A two-dimensional donor with Rashba and Dresselhaus couplings, in a Zeeman field

In effective atomic units, H = ½p² + 2σ_xp_y − σ_yp_x − ½σ_z − 1/r, with Pauli matrices σ. The Rashba and Dresselhaus constants are 1.5 and 0.5, with x along [110]. Enclose E, the second level with J_z = L_z + σ_z/2 ≡ 1/2 mod 2, in the 2D continuum.

Bounds, including intermediate ones, are rounded outwards (lower ones down, upper ones up). Gaps and percentages come from the printed numbers.

Without the attraction, H₀ has the lowest band ½p² − √((2p_y)² + p_x² + 0.5²). At its minimum the spin makes an angle with the field whose cosine is 0.125, and the energy is E₀ = −2²/2 − 0.5²/8 = −65/32.

Giving 0.125p² to the attraction puts its second level in this sector, n = 3/2, at −(2/9)/0.25. Then the band of H₀ − 0.125p² starts at −2²/1.5 − 0.75·0.5²/8 ≥ −2.6902. Together, E ≥ −3.5791.

To prove E ≥ ε, show that H − ε has at most one negative eigenvalue. For a share t of the kinetic energy, write H − ε = [t(p² + λ²)/2 − 1/r] + W. The bracket is diagonal in the Sturmians, which are Coulomb functions with the common exponent λ and ⟨1/r⟩ = 1. Its entries are tλn − 1, with n = radial nodes + |m| + ½, so only the first few are negative. If W ≥ 0, then W ≥ WP(PWP)⁻¹PW for any projector P (Aronszajn), and with P on a few Sturmians that leaves a finite matrix.

Now P takes all Sturmians with n ≤ N. The upper bound is Rayleigh–Ritz's in the same shells, with its own λ, and both are checked in interval arithmetic.
N | functions | λ | t | lower | upper | gap/binding | seconds, given λ
3/2 | 4 | 2.5 | 0.19 | −3.09 | −0.7 | 7.6 | 0.009
5/2 | 9 | 2.5 | 0.14 | −2.82 | −1.68 | 3.6 | 0.009
9/2 | 25 | 2 | 0.12 | −2.55 | −2.14 | 1.3 | 0.01
13/2 | 49 | 2 | 0.094 | −2.435 | −2.282 | 0.48 | 0.01
19/2 | 100 | 2 | 0.08 | −2.365 | −2.332 | 0.10 | 0.02
27/2 | 196 | 2 | 0.076 | −2.3484 | −2.3455 | 0.0092 | 0.05
39/2 | 400 | 2 | 0.076 | −2.346854 | −2.346803 | 1.6e-4 | 0.2
49/2 | 625 | 2 | 0.076 | −2.3468293 | −2.3468277 | 5.1e-6 | 0.4
The binding energy obeys 0.3155777 ≤ E₀ − E ≤ 0.3155793, and relative gaps use its lower end. The earlier lower bound falls short of the best upper one by 390% (shared kinetic energy).

Keeping only the lowest angular momenta, at N = 27/2 and the same λ, with t searched afresh:
max abs(m) | its weight in ψ at N = 49/2 (uncertified) | lower | upper
0 | 0.0594 | −3.8 | −0.7
1 | 0.1587 | −3.09 | −1.72
2 | 0.2246 | −2.82 | −2.03
3 | 0.1607 | −2.64 | −2.16
4 | 0.1769 | −2.55 | −2.23

The best Ritz function's moments (uncertified) are ⟨1/r⟩ ≈ 0.667, ⟨r⟩ ≈ 2.21, ⟨σ_xp_y⟩ ≈ −1.85, ⟨σ_yp_x⟩ ≈ 0.199 and ⟨σ_z⟩ ≈ 0.137.

Other levels, bounded the same way:
sector | level | lower | upper | level − E ≥ | ≤
J_z ≡ −1/2 mod 2 | 1 | −4.05398 | −4.05397 | −1.70716 | −1.70714
J_z ≡ 1/2 mod 2 | 1 | −4.41325 | −4.41324 | −2.06643 | −2.06641

Varying a factor on the coupling:
factor | E₀ | binding at least | at most
0.3 | −0.5 | 0.28400 | 0.28401
0.7 | −1.044 | 0.32449 | 0.32450
1 | −65/32 | 0.31557 | 0.31558
1.4 | −3.936 | 0.2963 | 0.2996
So the binding energy isn't monotonic in it.